A ladder of bounds on the lowest ¹Σg⁺, ³Σg⁺ and ³Σu⁺ levels of BH₂⁵⁺ (line, R = 2 bohr)

Two electrons move in the continuum around fixed nuclei: H(1), B and H(2) lie on a line in that order, with spacing R, where R = 2. In atomic units Ĥ = h₁ + h₂ + 1/r₁₂, with h = −∇²/2 − 1/r_H(1) − 5/r_B − 1/r_H(2). Energies omit the nuclear repulsion, 2·5/2 + 1/4 = 5.25. The point group is D∞h, of whose rotations about the z axis only multiples of 45° are used to sort the states. In each of the sectors ¹Σg⁺ (totally symmetric), ³Σg⁺ and ³Σu⁺ (transforming like z), the levels are E₀ ≤ E₁ ≤ …, with each multiplet counted once. Enclose E₀.

Bounds are rounded outwards (lower ones and ρ down, upper ones up). Percentage gaps come from the printed numbers.

The simplest bound unites the centres. With the hydrogen-like g_A = −∇²/2 − 7/r_A, h = (1/7)g_H(1) + (5/7)g_B + (1/7)g_H(2), so dropping the repulsion and filling each g's shells gives at least −49 for singlets (1s²) and −30.625 for triplets (1s 2s). The states of h below −1.22 are counted by the eigenvalues above 1 of its Birman–Schwinger kernel. Expanding that in 1950 Sturmians, with a bound on the rest, shows that eigenvalue number 31 is at most 0.959, so there are only 30: 6×σg + 4×σu + 4×πu + 2×πg + 2×δg + δu + φu. Gaussian orbitals |i⟩ approximate those, and 4×σg + 3×σu + 2×πu + πg + δg more allow for correlation. Bounds on their residuals prove h ≥ Σ eᵢ|i⟩⟨i| − 1.22(1 − P), where P projects on all 45. These are the main ones used below, with their radius about the centre of charge, their mean inverse distance from each kind of centre (which shows where they sit) and their e:

orbital | √⟨r²⟩ | ⟨1/r_H(1)⟩ | ⟨1/r_B⟩ | e
1σg | 0.346 | 0.50 | 5.00 | −13.505
1σu | 1.16 | 0.59 | 1.20 | −4.261
2σg | 1.31 | 0.54 | 1.23 | −4.153
3σg | 2.0 | 0.79 | 0.66 | −2.768
2σu | 2.2 | 0.77 | 0.69 | −2.618
4σg | 2.5 | 0.39 | 0.61 | −2.124
3σu | 2.7 | 0.49 | 0.43 | −1.689
5σg | 3.4 | 0.40 | 0.42 | −1.482
4σu | 3.8 | 0.37 | 0.41 | −1.425

¹Σg⁺ has 10·11/2 (σg⊗σg) + 7·8/2 (σu⊗σu) + 6·7/2 (πu⊗πu) + 3·4/2 (πg⊗πg) + 3·4/2 (δg⊗δg) + 1·2/2 (δu⊗δu) + 1·2/2 (φu⊗φu) = 118 configurations. ³Σg⁺ has 10·9/2 (σg⊗σg) + 7·6/2 (σu⊗σu) + 6·5/2 (πu⊗πu) + 3·2/2 (πg⊗πg) + 3·2/2 (δg⊗δg) = 87 configurations. ³Σu⁺ has 10·7 (σg⊗σu) + 6·3 (πu⊗πg) + 3·1 (δg⊗δu) = 91 configurations. Without repulsion a configuration has its bare energy, the sum of its e. A state with an electron outside P is only known to lie above −13.505 − 1.22 = −14.725, a ceiling on every bound from these orbitals. Bazley's projection restores part of the repulsion: by Cauchy–Schwarz, 1/r₁₂ is at least the operator that is (Q r₁₂ Q)⁻¹ on a set Q of configurations and 0 elsewhere, so that replacement lowers every level.

Alone in Q, a configuration is lifted by 1/⟨r₁₂⟩, which is less than its true ⟨1/r₁₂⟩, while the others stay at their bare energies. The lowest few are:

sector | configuration | bare | ⟨r₁₂⟩ | bare + 1/⟨r₁₂⟩ | ⟨1/r₁₂⟩
¹Σg⁺ | (1σg)² | −13.505 − 13.505 = −27.010 | 0.4374 | −24.72 | 3.13
¹Σg⁺ | 1σg 2σg | −13.505 − 4.153 = −17.658 | 1.251 | −16.86 | 1.14
¹Σg⁺ | 1σg 3σg | −13.505 − 2.768 = −16.273 | 1.928 | −15.75 | 0.642
¹Σg⁺ | 1σg 4σg | −13.505 − 2.124 = −15.629 | 2.367 | −15.21 | 0.587
³Σg⁺ | 1σg 2σg | −13.505 − 4.153 = −17.658 | 1.268 | −16.87 | 0.928
³Σg⁺ | 1σg 3σg | −13.505 − 2.768 = −16.273 | 1.931 | −15.76 | 0.608
³Σg⁺ | 1σg 4σg | −13.505 − 2.124 = −15.629 | 2.371 | −15.21 | 0.533
³Σg⁺ | 1σg 5σg | −13.505 − 1.482 = −14.987 | 3.221 | −14.68 | 0.405
³Σu⁺ | 1σg 1σu | −13.505 − 4.261 = −17.766 | 1.126 | −16.88 | 1.09
³Σu⁺ | 1σg 2σu | −13.505 − 2.618 = −16.123 | 2.064 | −15.64 | 0.643
³Σu⁺ | 1σg 3σu | −13.505 − 1.689 = −15.194 | 2.617 | −14.81 | 0.429
³Σu⁺ | 1σg 4σu | −13.505 − 1.425 = −14.930 | 3.569 | −14.65 | 0.385

With Q made of all configurations of the lowest orbitals (23 s in all), each sector's first two levels are bounded as follows:

orbitals | size of Q in ¹Σg⁺ | E₀ ≥ | E₁ ≥ | size of Q in ³Σg⁺ | E₀ ≥ | E₁ ≥ | size of Q in ³Σu⁺ | E₀ ≥ | E₁ ≥
1 | 1 | −24.724 | −17.658 | 0 | −17.658 | −16.273 | 0 | −17.766 | −16.123
2 | 2 | −24.722 | −17.658 | 0 | −17.658 | −16.273 | 1 | −16.879 | −16.123
3 | 4 | −24.662 | −16.824 | 1 | −16.870 | −16.273 | 2 | −16.873 | −16.123
5 | 5 | −24.658 | −16.818 | 1 | −16.870 | −16.273 | 2 | −16.873 | −16.123
7 | 10 | −24.645 | −16.805 | 4 | −16.860 | −15.736 | 6 | −16.834 | −15.576
13 | 14 | −24.642 | −16.805 | 5 | −16.859 | −15.735 | 8 | −16.833 | −15.576
18 | 29 | −24.626 | −16.776 | 16 | −16.838 | −15.718 | 18 | −16.831 | −15.575
30 | 49 | −24.617 | −16.767 | 29 | −16.832 | −15.717 | 34 | −16.822 | −15.552
36 | 80 | −24.541 | −16.727 | 55 | −16.807 | −15.701 | 60 | −16.800 | −15.515
45 | 118 | −24.228 | −16.662 | 87 | −16.784 | −15.689 | 91 | −16.771 | −15.491

For a normalized ψ of K symmetrized correlated Gaussians, λ = ⟨Ĥ⟩ is an upper bound and r = (Ĥ − λ)ψ is the residual. If λ < ρ ≤ E₁, then (Ĥ − E₀)(Ĥ − ρ) ≥ 0, which gives Temple's E₀ ≥ λ − ‖r‖²/(ρ − λ). Even with half its kinetic energy, h is certified to stay above −29. So with T the electrons' kinetic energy and any s > 0, Ĥ + c ≥ (T + s)/2 for c = 58 + s/2. Dividing the product by Ĥ + c discounts the residual's short wavelengths, and gives the weighted bound E₀ ≥ λ − μ(ρ + c)/(ρ − λ) for a certified μ ≥ 2⟨r|(T + s)⁻¹|r⟩. Both norms are rounded up far enough to cover the rounding of λ.

¹Σg⁺ has ρ = −16.662, s = 20 and c = 68:

K | λ | ‖r‖² | μ | Temple's bound | weighted bound | seconds
1 | −21.810 | 339 | 3.73 | −87.7 | −59.008 | 0.04
2 | −23.505 | 299 | 1.10 | −67.2 | −31.758 | 0.05
4 | −23.898 | 207 | 0.292 | −52.6 | −25.970 | 0.09
8 | −24.018 | 97.7 | 0.0328 | −37.3 | −24.247 | 0.2
16 | −24.0302 | 32.1 | 0.00225 | −28.39 | −24.0459 | 0.4
32 | −24.031044 | 9.73 | 0.000103 | −25.36 | −24.031762 | 1.1
64 | −24.0310813 | 3.71 | 3.50×10⁻⁶ | −24.535 | −24.0311057 | 3.1

In the last row ρ − λ = 7.3690813, so the weighted bound subtracts 3.50×10⁻⁶·51.338/7.3690813 ≤ 0.0000244.

³Σg⁺ has ρ = −15.689, s = 20 and c = 68:

K | λ | ‖r‖² | μ | Temple's bound | weighted bound | seconds
2 | −16.401 | 191 | 0.752 | −284.7 | −71.651 | 0.04
4 | −16.720 | 88.1 | 0.0670 | −102.2 | −20.120 | 0.08
8 | −16.756 | 58.1 | 0.0255 | −71.3 | −18.007 | 0.2
16 | −16.771 | 30.2 | 0.00546 | −44.7 | −17.035 | 0.4
32 | −16.7741 | 14.2 | 0.000658 | −29.9 | −16.8059 | 1.0
64 | −16.77445 | 5.17 | 3.96×10⁻⁵ | −21.54 | −16.77636 | 3.1
128 | −16.774467 | 3.28 | 3.90×10⁻⁶ | −19.80 | −16.774655 | 12

In the last row ρ − λ = 1.085467, so the weighted bound subtracts 3.90×10⁻⁶·52.311/1.085467 ≤ 0.000188.

³Σu⁺ has ρ = −15.491, s = 20 and c = 68:

K | λ | ‖r‖² | μ | Temple's bound | weighted bound | seconds
2 | −16.215 | 178 | 0.802 | −262.1 | −74.382 | 0.04
4 | −16.608 | 128 | 0.240 | −131.3 | −27.891 | 0.09
8 | −16.723 | 69.4 | 0.0572 | −73.1 | −19.161 | 0.2
16 | −16.755 | 32.0 | 0.00803 | −42.1 | −17.089 | 0.4
32 | −16.7590 | 11.8 | 0.000704 | −26.07 | −16.7882 | 1.1
64 | −16.75937 | 5.38 | 5.34×10⁻⁵ | −21.01 | −16.76159 | 3.3
128 | −16.759396 | 2.85 | 7.33×10⁻⁶ | −19.01 | −16.759700 | 11

In the last row ρ − λ = 1.268396, so the weighted bound subtracts 7.33×10⁻⁶·52.509/1.268396 ≤ 0.000304.

Here are the lower bounds together. In brackets is each one's gap to the best upper bound, relative to the ionization energy (the ion's ground energy, from a separate trial function, less this level's upper bound: −13.500 + 24.031 = 10.531 for ¹Σg⁺, −13.500 + 16.774 = 3.274 for ³Σg⁺, −13.500 + 16.759 = 3.259 for ³Σu⁺).

method | ¹Σg⁺ | ³Σg⁺ | ³Σu⁺
united centres | −49 (237%) | −30.625 (423%) | −30.625 (425%)
bare | −27.010 (28%) | −17.658 (27%) | −17.766 (31%)
Bazley, one configuration | −24.724 (6.6%) | −16.870 (2.9%) | −16.879 (3.7%)
Bazley, 45 orbitals | −24.228 (1.9%) | −16.784 (0.29%) | −16.771 (0.36%)
Temple | −24.535 (4.8%) | −19.80 (92%) | −19.01 (69%)
weighted | −24.0311057 (0.00023%) | −16.774655 (0.0057%) | −16.759700 (0.0093%)
E₀ ∈ | [−24.0311057, −24.0310813] | [−16.774655, −16.774467] | [−16.759700, −16.759396]

³Σg⁺ − ¹Σg⁺ is in [7.2564263, 7.2566387], and the first row whose bound on ³Σg⁺ proves that order is "bare". ³Σu⁺ − ¹Σg⁺ is in [7.2713813, 7.2717097], and the first row whose bound on ³Σu⁺ proves that order is "bare". Adding 5.25 for the centres puts ¹Σg⁺ above −18.782, at least 3.190 above separated ground-state B³⁺ + H⁺ + H⁺ (at most −(5 − 5/16)² ≤ −21.972, by a screened 1s² trial function). Adding 5.25 for the centres puts ³Σg⁺ above −11.525, at least 1.475 above separated ground-state B⁴⁺ + H + H⁺ (−25/2 − 1/2 = −13). The lowest triplet is ³Σg⁺, as the same methods give ³Σu⁺ ≥ −16.759700, ³Πu ≥ −16.509, ³Πg ≥ −15.266 and at least −15.107 in every other sector. The last trial functions have these means, which are not bounds (Σ runs over the electrons, and equivalent centres are averaged):

state | kinetic energy | r₁₂ | 1/r₁₂ | Σ1/r_H(1) | Σ1/r_B
¹Σg⁺ | 22.030 | 0.482 | 2.815 | 1.000 | 9.375
³Σg⁺ | 14.696 | 1.42 | 0.827 | 1.065 | 6.033
³Σu⁺ | 14.377 | 1.34 | 0.914 | 1.133 | 5.957